Moment bounds for a linear bridge between formally t₂g² and t₂g⁵ ions

The cluster has eight orbitals and 11 electrons, with model parameters in eV:
- ion A: orbitals xz, yz and xy at ε = −3, with xz and yz raised by 0.3; U = 6, J = 1
- ligand L: orbitals x and y at ε = 0; no interaction
- ion B: orbitals xz, yz and xy at ε = −17.5, with xz and yz raised by 0.3; U = 6, J = 1
Each atom has Σ εᵢnᵢ + U Σ nᵢ↑nᵢ↓, plus Kanamori's (U − 5J/2)nᵢnⱼ − 2J Sᵢ·Sⱼ + J(c†ᵢ↑c†ᵢ↓cⱼ↓cⱼ↑ + h.c.) for each pair of its orbitals. The hopping −t Σσ (c†ᵢσ cⱼσ + h.c.) has t = 0.9 for A(xz)–L(x), A(yz)–L(y), B(xz)–L(x) and B(yz)–L(y).

E(S) is this finite model's lowest energy with total spin S, measured from −49.3 eV, the rounded minimum without hopping. Do high-degree operators on single atoms or bilinears between atoms give the better lower bound?

Bounds are rounded outwards (lower ones down, upper ones up). Gaps and percentages come from the printed numbers, and those marked ≤ are rounded up.

Writing n(s) for n electrons with spin s, the interacting atoms have these lowest energies at and near their fillings:
- A: 1(1/2) at −3; 2(0) at −0.825; 2(1) at −2.7; 3(1/2) at 3.556; 3(3/2) at 0.6
- B: 4(0) at −44.4; 4(1) at −46.4; 5(1/2) at −46.6; 6(0) at −43.8

Without hopping, a lowest state has 2(1) on A, 4(0) on L and 5(1/2) on B, at −2.7 − 46.6. With it, numerical eigenvectors give E(1/2) ≤ −0.9236, E(3/2) ≤ −0.7726 and E(5/2) ≤ 1.8116. For certified lower bounds we minimize ⟨H⟩ over symmetric moments that make ⟨X†Y⟩ positive semidefinite for X and Y in one list for the whole cluster, in a state annihilated by Σnᵢ − 11, by the total Sᶻ − S and S⁺, and by operators that lead to an impossible sector. The list always has 1, c, c† and the bilinears within each atom.

One route adds the bilinears between atoms, which gives the D, Q and G conditions. The other makes each interacting atom's density matrix positive, and adds the spin-½ parts of its cubic operators c†cc and quintic ones c†c†ccc, with adjoints, in which just one orbital, a hopping one, appears an odd number of times. For example, with A's orbitals numbered in order, the commutator of c₁↑ with that atom's energy is −2.7c₁↑ + 6n₁↓c₁↑ + 3n₂↑c₁↑ + 4n₂↓c₁↑ − S⁻₂c₁↓ + c†₁↓c₂↓c₂↑ + 3n₃↑c₁↑ + 4n₃↓c₁↑ − S⁻₃c₁↓ + c†₁↓c₃↓c₃↑. Spin dressing adds Sᶻc↑ + S⁻c↓, with an ion's spin and another atom's hopping electron.

constraints | moments for each S | seconds | E(1/2) ≥ | E(3/2) ≥ | gap/|E(1/2)|
atomic density matrices | 232, 232 | 0.9 | −1.596 | −0.995 | 73%
those + cubic | 386, 386 | 1.4 | −1.163 | −0.8156 | 26%
those + cubic + quintic | 1792, 1792 | 31 | −1.053 | −0.8119 | 14%
DQG | 366, 366 | 1.3 | −0.9391 | −0.7729 | 1.7%
DQG + atomic density matrices | 442, 442 | 3.3 | −0.9390 | −0.7729 | 1.7%
both routes | 1946, 1946 | 35 | −0.9378 | −0.7729 | 1.5%
both + spin dressing | 2312, 2312 | 66 | −0.9377 | −0.7729 | 1.5%

For the doublet, which hopping takes down to −0.924 eV, the atomic route leaves 8.3 times the gap that DQG does. The trial states put the quartet 151 meV above the doublet, and the table proves at least 150.7 meV. These are some uncertified optimal moments for S = 1/2, each rounded on its own, where a hop is Σσ (c†c + h.c.).

mean of | first row | with cubic | DQG | last row | trial state, symmetrized
electrons in A(xz) | 0.521 | 0.571 | 0.560 | 0.559 | 0.552
electrons in A(xy) | 0.958 | 1.000 | 0.999 | 1.000 | 1.000
electrons in L(x) | 1.812 | 1.831 | 1.857 | 1.857 | 1.863
electrons in B(xz) | 1.688 | 1.598 | 1.584 | 1.584 | 1.585
electrons in B(xy) | 2.000 | 2.000 | 2.000 | 2.000 | 2.000
spin squared on A | 1.975 | 2.180 | 2.131 | 2.129 | 2.108
spin squared on B | 0.468 | 0.600 | 0.628 | 0.628 | 0.626
hop A(xz)–L(x) | 1.034 | 0.841 | 0.707 | 0.704 | 0.691
hop L(x)–B(xz) | 0.458 | 0.442 | 0.407 | 0.407 | 0.401
spin product of A and B | −0.681 | −0.848 | −0.846 | −0.846 | −0.841

Scaling every hopping changes the comparison as follows.

S | factor | E(S) ≤ | with cubic | gap | DQG | gap
1/2 | 0.25 | −0.05154 | −0.0617 | 20% | −0.05191 | 0.72%
1/2 | 0.5 | −0.2128 | −0.2698 | 27% | −0.2149 | 0.99%
1/2 | 2 | −3.6479 | −4.016 | 10% | −3.6922 | 1.2%
1/2 | 4 | −11.0260 | −11.275 | 2.3% | −11.0571 | 0.28%
3/2 | 0.25 | −0.050768 | −0.05109 | 0.63% | −0.050772 | ≤0.01%
3/2 | 0.5 | −0.20088 | −0.2049 | 2.0% | −0.20091 | ≤0.02%
3/2 | 2 | −2.7289 | −2.941 | 7.8% | −2.7301 | 0.044%
3/2 | 4 | −8.1878 | −8.798 | 7.5% | −8.1908 | 0.037%